Temple and Schur bounds for Cu₃Ni₂ as a 5-site fragment of the triangular lattice

Sites 1, 2 are Ni²⁺ (s = 1); sites 3, 4, 5 are Cu²⁺ (s = 1/2). H = Σ J Sᵢ·Sⱼ over 6 bonds (model values, cm⁻¹):
J = 100 on 3–5, 4–5
J = 80 on 2–4
J = 60 on 2–3
J = 18 on 3–4
J = −4 on 1–2
Bound E(S), the lowest energy of total spin S, and find the ground state's spin.

Bounds are rounded outwards (lower ones down, upper ones up), and the squared elements w and the terms of Schur's sum are rounded up. Errors and differences come from the printed numbers.

With S(…) summing spins, H is H₀ = 18 S₃·S₄ + 80 S(2,5)·S(3,4) plus V = −4 S₁·S₂ − 20 S₂·S₃ + 20 S₃·S₅ + 20 S₄·S₅. If S(2,5), S(3,4) and S(2,3,4,5) have spins a, b and c, H₀ has Kambe's levels ε = −40 a(a+1) − 31 b(b+1) + 40 c(c+1) − 13.5. Piece by piece,
  20 S₅·S(3,4) ≥ −20×(1/2)×(1 + 1) = −20
  −4 S₁·S₂ ≥ −4×1×1 = −4
  −20 S₂·S₃ ≥ −20×1×(1/2) = −10
So V ≥ −20 − 4 − 10 = −34.

By Weyl, a sector's nth level is at least its nth ε − 34; ρ is this bound for n = 2. Its first Kambe state has ⟨H⟩ = η ≥ E, where each bond of V adds J × projection factors × the dot product of the groups it joins. V's squared elements w to other states follow from 6j symbols, and only nonzero ones are listed. Temple gives E ≥ η − Σw/(ρ − η) if η < ρ. The Schur complement gives E ≥ L if L < ρ and Σ w/(ε − 34 − L) ≤ η − L.

S = 3/2, 7 multiplets: (a, b, c) = (3/2, 1, 1/2) at ε = −195.5, (1/2, 1, 1/2) at −75.5, (3/2, 1, 3/2) at −75.5, (1/2, 0, 1/2) at −13.5, …
  η = −195.5 − 4×(10/9)×(1/2) − 20×(2/3)×(1/2)×(−5/2) + 20×(1/2)×(1/3)×(−5/2) + 20×(1/2)×(1/3)×(−5/2) = −3559/18, between −197.723 and −197.722, and ρ = −109.5.
  To (1/2, 1, 1/2) at −75.5: w = (−4×4 − 3×20 − 3×20 − 3×20)²×1/162 < 237.2
  To (3/2, 1, 3/2) at −75.5: w = 4²×50/81 < 9.877
  To (1/2, 0, 1/2) at −13.5: w = (−20 − 20 + 20)²×1/6 < 66.67
  To (1/2, 1, 3/2) at 44.5: w = 4²×5/162 < 0.4939
  Temple: E ≥ −197.723 − 314.2409/88.222 ≥ −201.29.
  Schur: L = −200.87 works, as 237.2/91.37 + 9.877/91.37 + 66.67/153.37 + 0.4939/211.37 ≤ 2.597 + 0.109 + 0.435 + 0.003 = 3.144 ≤ 3.147.

S = 1/2, 6 multiplets: (a, b, c) = (3/2, 1, 1/2) at ε = −195.5, (1/2, 1, 1/2) at −75.5, (3/2, 1, 3/2) at −75.5, (1/2, 0, 1/2) at −13.5, …
  η = −195.5 − 4×(10/9)×(−1) − 20×(2/3)×(1/2)×(−5/2) + 20×(1/2)×(1/3)×(−5/2) + 20×(1/2)×(1/3)×(−5/2) = −3439/18, between −191.056 and −191.055, and ρ = −109.5.
  To (1/2, 1, 1/2) at −75.5: w = (−8×4 + 3×20 + 3×20 + 3×20)²×1/162 < 135.3
  To (3/2, 1, 3/2) at −75.5: w = 4²×20/81 < 3.951
  To (1/2, 0, 1/2) at −13.5: w = (−20 − 20 + 20)²×1/6 < 66.67
  To (1/2, 1, 3/2) at 44.5: w = 4²×1/81 < 0.1976
  Temple: E ≥ −191.056 − 206.1186/81.555 ≥ −193.59.
  Schur: L = −193.18 works, as 135.3/83.68 + 3.951/83.68 + 66.67/145.68 + 0.1976/203.68 ≤ 1.617 + 0.048 + 0.458 + 0.001 = 2.124 ≤ 2.124.

Diagonalization certifies −199.91440 ≤ E(3/2) ≤ −199.91439. Errors from that upper end, relative to η − E ≈ −197.722 + 199.91439 = 2.19239, with Schur and Ritz keeping the lowest Kambe states exactly:
  Weyl: ≥ −229.5 (1349%)
  Temple: ≥ −201.29 (63%)
  1 state: ≥ −200.87 (44%), ≤ −197.722 (100%)
  3 states: ≥ −200.02 (4.8%), ≤ −199.42 (23%)
  5 states: ≥ −199.9159 (0.069%), ≤ −199.903 (0.52%)
  6 states: ≥ −199.91440 (<0.01%), ≤ −199.91439 (<0.01%)
Second-order perturbation theory, −197.722 − 237.2/120 − 9.877/120 − 66.67/182 − 0.4939/240 ≈ −200.15, is too low by 11% of η − E.

For other spins Weyl gives E(5/2) ≥ −109.5 from (3/2, 1, 3/2), E(7/2) ≥ 90.5 from (3/2, 1, 5/2). So S = 3/2 is lowest, by between −193.18 + 199.91439 = 6.73439 and −191.055 + 199.9144 = 8.8594 cm⁻¹.